Proving the ground-state spin of a six-site cluster with 14 bonds as a hopping varies

The six sites have one orbital each, and the 14 bonds are 1–2–3–4–5–6, 1–3, 1–5, 1–6, 2–4, 2–5, 2–6, 3–5, 3–6 and 4–6. The Hamiltonian is H = −Σ tᵢⱼhᵢⱼ + U Σ nᵢ↑nᵢ↓, where hᵢⱼ = Σσ (c†ᵢσ cⱼσ + h.c.) hops along a bond. The hopping tᵢⱼ is −2 on 2–3, 2–5, 2–6, 3–5, 3–6 and 5–6, and −1 on the other bonds, with U = 12.

Let H(λ) be this Hamiltonian with the hopping on 2–3, 2–5, 2–6, 3–5, 3–6 and 5–6 multiplied by λ. E(S) is the finite model's lowest energy with six electrons and total spin S. Which spin is lowest at each point of 0.2 ≤ λ ≤ 0.6?

Lower bounds are rounded down, intervals where the spin is proved are rounded inwards, and those that contain a crossing outwards. Percentages come from the printed intervals.

Values on a grid prove nothing in between, but each E is a minimum of functions linear in λ, and so is concave. It therefore lies above the chord through any two lower bounds, between their points, and below the straight line ⟨H(λ)⟩ of any one trial state, whose slope is that state's hopping energy on the scaled bonds per unit λ. The lower bounds below come from verified Cholesky factorizations (the numbers of multiplets are 175 for S = 0 and 189 for S = 1; 0.1 s in all), and the lines from the lowest state at each point, rounded upwards.

λ | E(0) ≥ | line above E(0) | E(1) ≥ | line above E(1) | other spins ≥
0.2 | −1.3465 | −1.1724 − 0.87λ | −1.5573 | −1.5344 − 0.1143λ | −1.0518
0.387 | −1.5861 | −0.9302 − 1.6946λ | −1.5892 | −1.5008 − 0.2282λ | −1.0776
0.4 | −1.6085 | −0.9074 − 1.7524λ | −1.5922 | −1.4975 − 0.2366λ | −1.0801
0.6 | −2.0482 | −0.4614 − 2.6444λ | −1.9226 | 0.429 − 3.919λ | −1.3505

The lines above E(0) from λ = 0.4 and 0.6 meet at λ ≈ 0.500, at a height of −1.7836. The nearest rival chord, under E(1), is at −1.7574 there and clears both ends too, so S = 0 on that whole interval. Between λ = 0.2 and 0.387, the chord under E(0) minus the line −1.5344 − 0.1143λ above E(1) goes from 0.21076 to −0.0074659, which gives S = 1 from 0.2 up to 0.380. Between λ = 0.4 and 0.387, the chord under E(1) minus the line −0.9074 − 1.7524λ above E(0) goes from 0.01616 to −0.0036212, which gives S = 0 from 0.4 down to 0.390. The points were chosen one at a time, each near the middle of a long stretch that was still open. Using every interval's chords and the lines from its two ends, they decide this much:

point added | proved | share of the range left open
0.2 and 0.6 | S = 1 on (0.2, 0.328); S = 0 on (0.528, 0.6) | 50%
0.4 | S = 1 on (0.2, 0.3847); S = 0 on (0.3898, 0.6) | 1.3%
0.387 | S = 1 on (0.2, 0.38901); S = 0 on (0.38918, 0.6) | 0.043%

The triplet and the singlet cross somewhere in 0.38901 ≤ λ ≤ 0.38918. At λ = 0.387 their lines' slopes are −0.2282 and −1.6946, so raising λ favours the singlet.